Elementary eigenfunctions of NLi⁹⁺ at E = −1/2

An electron in ℝ³ has H = −½Δ − 7/r_A − 3/r_B in atomic units, with A and B fixed R apart. In ξ = (r_A+r_B)/R and η = (r_B−r_A)/R, some eigenfunctions are an exponential times a polynomial. At which distances does that happen for axial angular momentum 3 and energy −1/2? Which levels are these, and what bounds follow at other R?

Bounds are rounded outwards (lower ones down, upper ones up). Slacks come from the printed bounds.

Put p = (1/2)R and ψ = (x+iy)³f(ξ)g(η), with AB along z. Then 2r_Ar_B(H + 1/2) acts on fg as X + Y, where
X = −(ξ²−1)∂² − 8ξ∂ + p²(ξ²−1) − 20pξ and Y = −(1−η²)∂² + 8η∂ + p²(1−η²) − 8pη,
the last coefficients being R times the charges' sum 10 and difference 4. A solution needs Xf = αf and Yg = −αg. With s = ξ − 1, X acts as follows on the powers of s that multiply e^(−ps):
1 → −12p − 12ps,
s → −8 + (−8p − 8)s − 10ps²,
s² → −20s + (−4p − 18)s² − 8ps³,
s³ → −36s² − 30s³ − 6ps⁴,
s⁴ → −56s³ + (4p − 44)s⁴ − 4ps⁵,
s⁵ → −80s⁴ + (8p − 60)s⁵ − 2ps⁶,
s⁶ → −108s⁵ + (12p − 78)s⁶.
So it keeps polynomials of degree 6. In w = −η − 1, −Y has the same form, and keeps those of degree 0:
1 → 0.

The constant forces α = 0. The leading minors of minus the 7×7 tridiagonal matrix are
12p,
96p²,
384p³ − 672p²,
−16128p³ − 20160p²,
−64512p⁴ − 403200p³ − 887040p²,
516096p⁵ + 4515840p⁴ − 10644480p³ − 53222400p²,
−6193152p⁶ + 567060480p⁴ − 4151347200p².
The last vanishes, for p ≠ 0, exactly when 16p⁴ − 1465p² + 10725 = 0. That has 2 positive roots. The zeros of f on ξ > 1 and of g on |η| < 1 then say which level it is, by Sturm's theorem, and it is named after its united-atom limit.

p ≈ 2.833, R₀ in [5.6653, 5.6654], α = 0: f ≈ (ξ+0.65)(ξ−1.40)(ξ−1.92)(ξ−2.62)(ξ−3.57)(ξ−4.91)e^(−pξ) has 5 nodes and g ≈ e^(pη) has no node, so this is 9fφ.
p ≈ 9.140, R₀ in [18.279, 18.28], α = 0: f ≈ (ξ+0.89)(ξ+0.70)(ξ−1.12)(ξ−1.29)(ξ−1.54)(ξ−1.91)e^(−pξ) has 4 nodes and g ≈ e^(pη) has no node, so this is 8fφ.

By the virial theorem the product RE falls along a level as R grows. So (−1/2)R₀/R is a lower bound at every R < R₀, and an upper bound at every R > R₀. Here it is beside enclosures from long Laguerre and Legendre series with proved tails, the slack being its distance from their nearer end:
level | R | bound | enclosure | slack/(−E)
9fφ | 5.5 | E ≥ −0.5151 | [−0.5024, −0.5023] | 2.5%
9fφ | 6 | E ≤ −0.4721 | [−0.4954, −0.4953] | 4.7%
8fφ | 17 | E ≥ −0.5377 | [−0.5062, −0.5061] | 6.2%
8fφ | 20 | E ≤ −0.4569 | [−0.4927, −0.4926] | 7.2%